Onsager's lower bound for Pm³⁴⁺

Pm³⁴⁺ (cobalt-like promethium) has 27 electrons and a fixed nucleus, with H = Σᵢ(−½∇ᵢ² − 61/rᵢ) + W (continuum, nonrelativistic, atomic units), where W sums 1/rᵢⱼ over 351 pairs. Bound its lowest energy E by replacing W with a one-electron potential.

Bounds are rounded outwards (lower ones down, upper ones up). Gaps and percentages come from the printed numbers.

The Hartree–Fock determinant [Ar] 3d⁹ ²D gives E ≤ −8972. Its repulsion, 1793, is a spherical Hartree energy of 1964 less X = 171 for exchange and self-interaction. Dropping W leaves hydrogenic shells with 2, 8 and 17 electrons, so E ≥ −61²(2/2 + 8/8 + 17/18) ≥ −10957.

Smear each electron into a unit cloud ∝ exp(−|x − xᵢ|²/s²). By Newton's theorem two clouds repel by at most 1/rᵢⱼ, and the 27 clouds minus any screening charge σ have positive Coulomb energy, a square that we drop. If σ is a sum of Gaussians with charges q and radii a,

W ≥ Σᵢu(rᵢ) − D,  u(r) = Σq erf(r/√(a² + s²))/r − 1/(√(2π)s),  D = ΣΣqq′/√(π(a² + a′²)).

The electrons are now independent, so E is at least the sum of the 27 lowest levels of −½∇² − 61/r + u, less D. One Gaussian, with q = 24.7, a = 0.14 and s = 0.05, makes u = 24.7 erf(r/√0.0221)/r − 1/(0.05√(2π)) and D = 24.7²/(0.14√(2π)) ≤ 1738.51. Sturm counts bound the levels from below, per electron: 1s² −1683.23, 2s² −312.29, 2p⁶ −305.51, 3s² −110.07, 3p⁶ −104.91, 3d⁹ −92.72, so E ≥ −7508.18 − 1738.51 ≥ −9247.

Mean radii run from 0.025 to 0.27, so let each electron take, at each r, the allowed s that makes u largest. Each row refits the parameters (the first four rows start from the later ones), and its gap is measured from −8972.

Gaussians in σ | total charge | allowed widths | E ≥ | gap | gap/X | seconds
1 | 24.7 | 0.05 | −9247 | 275 | 1.61 | 0.4
3 | 27 | 0.045 | −9212 | 240 | 1.40 | 0.3
3 | 27.09 | 0.03, 0.074 | −9156 | 184 | 1.08 | 0.3
3 | 27.1 | 0.023, 0.043, 0.085 | −9144 | 172 | 1.01 | 0.4
1 | 24 | all | −9198 | 226 | 1.32 | 0.2
2 | 26.4 | all | −9133 | 161 | 0.942 | 0.2
3 | 26.9 | all | −9130 | 158 | 0.924 | 0.8

Of the first row's gap, more Gaussians alone remove 13%, free widths alone 18%, and both 43%.

With the single width 0.045, (q, a) = (1.3, 0.048), (6.6, 0.078), (19.1, 0.21) gives D ≤ 1800.62 and, per electron, the lower bounds 1s² −1668.40, 2s² −309.73, 2p⁶ −300.75, 3s² −107.14, 3p⁶ −102.17, 3d⁹ −91.44, so E ≥ −7411.02 − 1800.62 ≥ −9212.

The last row's (q, a) = (2, 0.026), (7.1, 0.078), (17.8, 0.22) gives D ≤ 1880.91 (the unrounded sum of self-energies near 61.4, 258, 575 and cross terms near 195, 181, 611). At a few radii, with one term for each Gaussian and the smeared electron's self-energy last, adding the terms as rounded:

r | best s | u(r) | screened charge 61 − ru
0.01 | 0.017 | 70 + 100 + 91 − 23 = 238 | 58.6
0.02 | 0.018 | 63 + 98 + 91 − 22 = 230 | 56.4
0.05 | 0.028 | 37.4 + 86.1 + 89.1 − 14.2 = 198.4 | 51.1
0.1 | 0.043 | 19.9 + 63.0 + 84.0 − 9.3 = 157.6 | 45.2
0.2 | 0.074 | 10.0 + 35.2 + 69.2 − 5.4 = 109.0 | 39.2
0.5 | 0.20 | 4.00 + 14.19 + 34.98 − 1.99 = 51.18 | 35.4

Its lowest levels, beside those of the bare nucleus:

subshell | electrons | −61²/2n² | level ≥ | running sum
1s | 2 | −1861 | −1636.55 | −3273.10
2s | 2 | −465 | −304.65 | −3882.40
2p | 6 | −465 | −293.22 | −5641.72
3s | 2 | −207 | −103.89 | −5849.50
3p | 6 | −207 | −98.86 | −6442.66
3d | 9 | −207 | −89.53 | −7248.43

So E ≥ −7248.43 − 1880.91 ≥ −9130, and the gap of 158 is 1.8% of the upper bound's size and 8.8% of the repulsion. Deleting each Gaussian in turn, without refitting, costs 57, 287 and 599.

Evaluating each step in the determinant splits the gap (uncertified):

source | first row | last row
smearing | 136.1 | 70.3
square: clouds about their spherical mean | 102.2 | 85.3
square: that mean minus σ | 31.1 | 0.4
the rest: orbital relaxation, mesh and rounding | 5.6 | 2.0

The hole energy, u minus the potential of σ, stands in for exchange. Per electron:

orbital | ⟨r⟩ | s there | exchange | hole energy | ratio
1s | 0.025 | 0.020 | −21.1 | −32.0 | 1.5
2s | 0.11 | 0.046 | −8.36 | −14.6 | 1.7
2p | 0.090 | 0.040 | −8.28 | −16.4 | 2.0
3s | 0.27 | 0.096 | −3.90 | −7.12 | 1.8
3p | 0.26 | 0.093 | −3.74 | −7.50 | 2.0
3d | 0.23 | 0.083 | −3.61 | −7.89 | 2.2

Summed over the determinant's electrons, hole energies overshoot exchange by 22, 61 and 68 in shells n = 1, 2 and 3. The gap is 1.8 times the 3d orbital's binding energy, 86.9.